Three bosons in a tilted lattice of four wells, in one dimension

Three bosons (ħ = m = 1) move in the continuum between hard walls at x = ±4, in the potential v(x) = 0.5 cos(πx) + 0.1x. They have the Gaussian repulsion w(r) = 2 exp(−r²). E is the lowest level, and E′ the second level.

Bounds, including those on one-particle levels and Onsager's cost, are rounded outwards (lower ones down, upper ones up). Gaps come from the printed numbers.

The lowest one-particle levels are:
orbital | free wavenumber | energy to first order in v | certified at least
1 | (1/8)π | 0.077 + 0 | −0.030
2 | (1/4)π | 0.308 + 0 | 0.283
3 | (3/8)π | 0.694 + 0 | 0.618
4 | (1/2)π | 1.234 − 0.250 | 1.051
Dropping w gives E ≥ −3 × 0.030 = −0.090.

Onsager: w is positive definite, so the three particles with countercharges 0.6, 0.8 and 0.7 at −2.75, −0.75 and 1.75 have energy ≥ 0, self-terms included. In place of their repulsion, v gains 0.6w(|x + 2.75|) + 0.8w(|x + 0.75|) + 0.7w(|x − 1.75|), at a cost of ½(3 + 0.6² + 0.8² + 0.7²)w(0) + 0.48w(2) + 0.56w(2.5) + 0.42w(4.5) ≤ 4.510. The new levels give E ≥ 3 × 1.107 − 4.510 = −1.189, worse than dropping w.

A preliminary trial state gives E ≤ 0.97. Bazley's inequality w ≥ P[P(w + c)⁻¹P]⁻¹P − c holds for any projection P and shift c > 0. If P keeps the orbital products with energy under the cutoff 0.97 + 3c, all others stay at or above 0.97, and a finite matrix gives the bound. Projected singly, the pairs in the orbitals (1,1,1), even or odd under exchange, would trade means for harmonic means:
pair | number | ⟨w⟩ | 1/⟨1/(w + 0.05)⟩ − 0.05
(1,1) even | 3 | 0.781 | 0.121
First order is about −0.090 + 3 × 0.781 ≈ 2.253. The cutoff 1.12 keeps seven states and gives 0.439. The best trial state's main configurations in the first eight orbitals have these uncertified weights.
orbitals | energy | in that matrix's lowest state | in the best trial state
(1,1,2) | −2 × 0.030 + 0.283 = 0.223 | 0.2975 | 0.2751
(1,1,1) | −3 × 0.030 = −0.090 | 0.5498 | 0.2464
(1,1,3) | −2 × 0.030 + 0.618 = 0.558 | 0.1149 | 0.2357
(1,2,2) | −0.030 + 2 × 0.283 = 0.536 | 0.0168 | 0.0673
(2,2,2) | 3 × 0.283 = 0.849 | 0.0140 | 0.0449
(3,3,3) | 3 × 0.618 = 1.854 | left out | 0.0282
(2,2,4) | 2 × 0.283 + 1.051 = 1.617 | left out | 0.0184
all others | – | 0.0070 | 0.0840

Rayleigh–Ritz gives upper bounds, and gaps are relative to w's effect, 1.06.
c | cutoff | states | lower | upper | gap | time
0.05 | 1.12 | 7 | 0.43 | 1.19 | 72% | 30 ms
0.5 | 2.47 | 20 | 0.926 | 1.015 | 8.4% | 30 ms
1.5 | 5.47 | 58 | 0.9668 | 0.9692 | 0.23% | 30 ms
3 | 9.97 | 140 | 0.96817 | 0.96842 | 0.024% | 40 ms
7 | 21.97 | 440 | 0.9683430 | 0.9683497 | 0.00063% | 90 ms
At the fixed cutoff 9.97, c = 0.15 gives 0.96724, c = 1.5 gives 0.96802, c = 3 gives 0.96817 and c = 3.3 gives only the omitted states' 9.97 − 3 × 3.3 = 0.07. Altogether 0.9683430 ≤ E ≤ 0.9683497.

The same method encloses the other states.
state | bound without w | main orbitals and weight | lower | upper | minus E
second level | 0.223 | (1,2,2), 28% | 1.3986304 | 1.3986381 | [0.4302807, 0.4302951]
third level | 0.536 | (1,2,3), 19% | 1.6933803 | 1.6933878 | [0.7250306, 0.7250448]

Other repulsions give:
w | E | E′ − E
0.2 exp(−r²) | [0.12345, 0.12346] | [0.29831, 0.29833]
0.5 exp(−r²) | [0.36526, 0.36527] | [0.31726, 0.31729]
exp(−r²) | [0.63750, 0.63751] | [0.38240, 0.38242]
3 exp(−r²) | [1.16448, 1.16451] | [0.46417, 0.46422]